Ground-state energy of a 1:1 mixture of parallel dipoles with Z = 3 and 4 in 2 dimensions

Classical parallel dipoles of the species P and Q, with moments Z = 3 and 4, fill a plane in the proportions 1:1. The pair energy is Z_i Z_j/r³. The dipoles are normal to the plane, and there is one per unit area on average. Bound E₀, the infimum of the energy per formula unit PQ over all periodic arrangements, with any cell.

Bounds are rounded outwards (lower ones down, upper ones up). Gaps and other differences come from the printed bounds.

Write 1/r³ = (2/√π) ∫ √τ exp(−τr²) dτ. Each Gaussian is nonnegative and so is its transform, so it contributes at least the larger of 0 and ½[(49/2)π/τ − 25], from the mean density and ΣZ² = 25. They cross at τ = (49/50)π. Integrating gives Onsager's smearing bound, E₀ ≥ (4π/3) × 25 × (49/50)^(3/2) ≥ 101.59.

A crystal with the energy ε per particle at density 1 has ερ^(3/2) at density ρ. Coexisting crystals at equal pressure then have the mean energy ⟨ε^(2/5)⟩^(5/2), so the table gives ε^(2/5). It has the pure crystals and the best compounds tried (overall or for this composition), whose free parameters are tuned within a range.
formula | structure type | if unmixed | change | value, at most
P | triangular | – | – | 4.3742072
Q | triangular | – | – | 5.5061791
PQ | alternating rows (b/a = 1.69) | 4.9401932 | 0.0011 | 4.9413425
PQ | checkerboard | 4.9401932 | 0.027 | 4.9675895
PQ | honeycomb | 4.9401932 | 0.18 | 5.1169889
PQ₂ | centred honeycomb | 5.1288551 | −0.00010 | 5.1287512
PQ₂ | double rows (b/a = 5.09) | 5.1288551 | 0.0010 | 5.1298571
P₂Q | centred honeycomb | 4.7515312 | −0.00070 | 4.7508308
P₃Q | centred kagome | 4.6572002 | 0.00074 | 4.6579445
The lowest combination with the right composition is (1/2) Q + (1/2) P₂Q, with E ≤ 108.4612. Here P₂Q is p6mm with a = 1.825, Q at (0, 0), P at (1/3, 2/3).

More generally, replace each pair energy by a smooth h_ij(r) that is no larger. If the matrix of Fourier transforms ĥ_ij(k) is positive semidefinite, the sum of h over all pairs and self-pairs is a sum of squares over k, so keeping k = 0 alone gives E₀ ≥ [Σ n_i n_j ĥ_ij(0)/2 − Σ n_i h_ii(0)]/2, where n = 1, 1. A semidefinite program takes h_ij as a Gaussian-smoothed pair energy plus a polynomial in r² times a Gaussian, and interval arithmetic verifies it. Its dual is the relaxed optimum, a set of neighbour shells (uncertified, and counted only above 0.02 neighbours) that no crystal need have. The table has the nearest shell of each kind of pair. Gaps are relative to the size of the upper bound.
method | P around P | Q around P | Q around Q | lower bound | gap | seconds (per Gaussian width)
Gaussians | – | – | – | 101.59 | 6.3% | –
degree 3 | 0.71 at 1.02 | 5.34 at 1.08 | 1.17 at 1.15 | 108.128 | 0.31% | 0.4
degree 7 | 1.32 at 1.02 | 4.46 at 1.07 | 1.83 at 1.13 | 108.344 | 0.11% | 0.8
degree 15 | 1.26 at 1.02 | 4.49 at 1.07 | 1.76 at 1.13 | 108.3643 | 0.089% | 1.9
degree 25 | 1.27 at 1.02 | 4.48 at 1.07 | 1.76 at 1.13 | 108.3647 | 0.089% | 4.2
So 108.3647 ≤ E₀ ≤ 108.4612. For comparison, Q has 6 Q around Q at 1.13; P₂Q has 3 P around P at 1.05, 3 Q around P at 1.05 and 6 Q around Q at 1.83.

Do the species mix? For one species with Z = 1 at density 1, the same method proves an energy ε of at least 4.4463725 per particle. By scaling, a fully separated state, whatever its crystals, has E ≥ 2[Σ n (Z²ε)^(2/5)/2]^(5/2) ≥ 108.4900, and the pure crystals above give E ≤ 108.4901. The combination above is lower, so mixing saves between 0.0288 and 0.1254 per formula unit.